Frustrating spins 5/2 on a 6-site fragment of the face-centred cubic lattice

All 6 sites have spin s = 5/2. H = Σ J Sᵢ·Sⱼ over 9 bonds:
J = 1 on 1–2, 2–4, 2–5, 2–6, 3–5, 3–6
J = x on 2–3, 4–5, 5–6
As x rises from 0, bound the first point x* at which the ground state's total spin changes.

Bounds are rounded outwards (lower ones down, upper ones up), and the intercepts and slopes of the states' lines are rounded up. Percentages come from the printed bounds.

Write H = A + xB. For x ≤ 0, Lieb–Mattis applies to the sublattices {1,4,5,6} and {2,3}, of spins 4×5/2 = 10 and 2×5/2 = 5, so S = 5. Let E be the lowest energy with S = 5, and F that of the other 15 sectors. Certified diagonalization (0.4 s) gives, at x = 0:
S | multiplets | energy ≥ | slope ⟨B⟩ ≤
1 | 315 | −32.289 | 13.612
2 | 475 | −34.664 | 14.749
3 | 575 | −37.078 | 15.900
4 | 609 | −39.514 | 17.060
5 | 581 | −41.965 | 18.227
6 | 505 | −38.822 | 17.042
7 | 405 | −34.854 | 15.936
8 | 300 | −29.959 | 14.921
The 8 sectors left out have energy ≥ −30.001.

Split B into solvable pieces, with S(…) summing spins:
  S₅·S(4,6) ≥ −(5/2)×(5 + 1) = −15
  S₂·S₃ ≥ −(5/2)×(5/2 + 1) = −8.75
So B ≥ −15 − 8.75 = −23.75. By Weyl, F ≥ −39.514 − 23.75x while E's state at x = 0 gives E ≤ −41.964 + 18.227x, so x* ≥ 2.45/41.977 ≥ 0.0583.

E and F are concave, so they lie above their chords and below their states' lines ⟨A⟩ + x⟨B⟩. The spin holds while one of E's lines is under F's chords, and has changed once one of F's lines is under E's chords.
x = 2: E ≥ −58.199 with line −13.31 − 22.444x, and F ≥ −56.788 (S = 4) with line −13.286 − 21.75x.
  −41.964 + 18.227x minus F's chord is −2.45 at 0 and 51.278 at 2, so x* ≥ 2×2.45/53.728 ≥ 0.091.
x = 1: E ≥ −36.251 with line −15.393 − 20.856x, and F ≥ −36.251 (S = 4) with line −17.943 − 18.306x.
  −41.964 + 18.227x minus F's chord is −2.45 at 0 and 12.514 at 1, so x* ≥ 1×2.45/14.964 ≥ 0.16.
x = 0.5: E ≥ −33.202 with line −40.978 + 15.555x, and F ≥ −33.085 (S = 4) with line −37.533 + 8.899x.
  [0, 0.5] is safe: at worst, at 0.5, −33.200 < −33.085.
  −40.978 + 15.555x minus F's chord is −0.1155 at 0.5 and 10.828 at 1, so x* ≥ 0.5 + 0.5×0.1155/10.9435 ≥ 0.50.
x = 0.8: E ≥ −32.314 with line −18.668 − 17.056x, and F ≥ −32.974 (S = 4) with line −22.697 − 12.844x.
  −22.697 − 12.844x minus E's chord is 4.083 at 0.5 and −0.6582 at 0.8, so x* ≤ 0.5 + 0.3×4.083/4.7412 ≤ 0.76.
x = 0.6: E ≥ −31.8206 with line −38.5417 + 11.2019x, and F ≥ −32.3421 (S = 4) with line −35.637 + 5.4917x.
  −40.978 + 15.555x minus F's chord is −0.1155 at 0.5 and 0.6971 at 0.6, so x* ≥ 0.5 + 0.1×0.1155/0.8126 ≥ 0.5142.
  −37.533 + 8.899x minus E's chord is 0.1185 at 0.5 and −0.373 at 0.6, so x* ≤ 0.5 + 0.1×0.1185/0.4915 ≤ 0.5242.
x = 0.52: E ≥ −32.8953 with line −40.7193 + 15.0463x, and F ≥ −32.9113 (S = 4) with line −37.2859 + 8.4129x.
  −40.7193 + 15.0463x minus F's chord is −0.11115 at 0.5 and 0.016076 at 0.52, so x* ≥ 0.5 + 0.02×0.11115/0.127226 ≥ 0.5174.
  −37.2859 + 8.4129x minus E's chord is 0.12255 at 0.5 and −0.015892 at 0.52, so x* ≤ 0.5 + 0.02×0.12255/0.138442 ≤ 0.5178.

So 0.5174 ≤ x* ≤ 0.5178. The width is 0.077% of the lower end, and Weyl's bound reached 11% of that end. Classical spins start to cant near 0.460. Further diagonalization finds a ground state with S = 4 at x = 0.519; S = 4 or 5 (tied to rounding) at x = 1; S = 5 at x = 1.5, 2, 3, 5 and 10.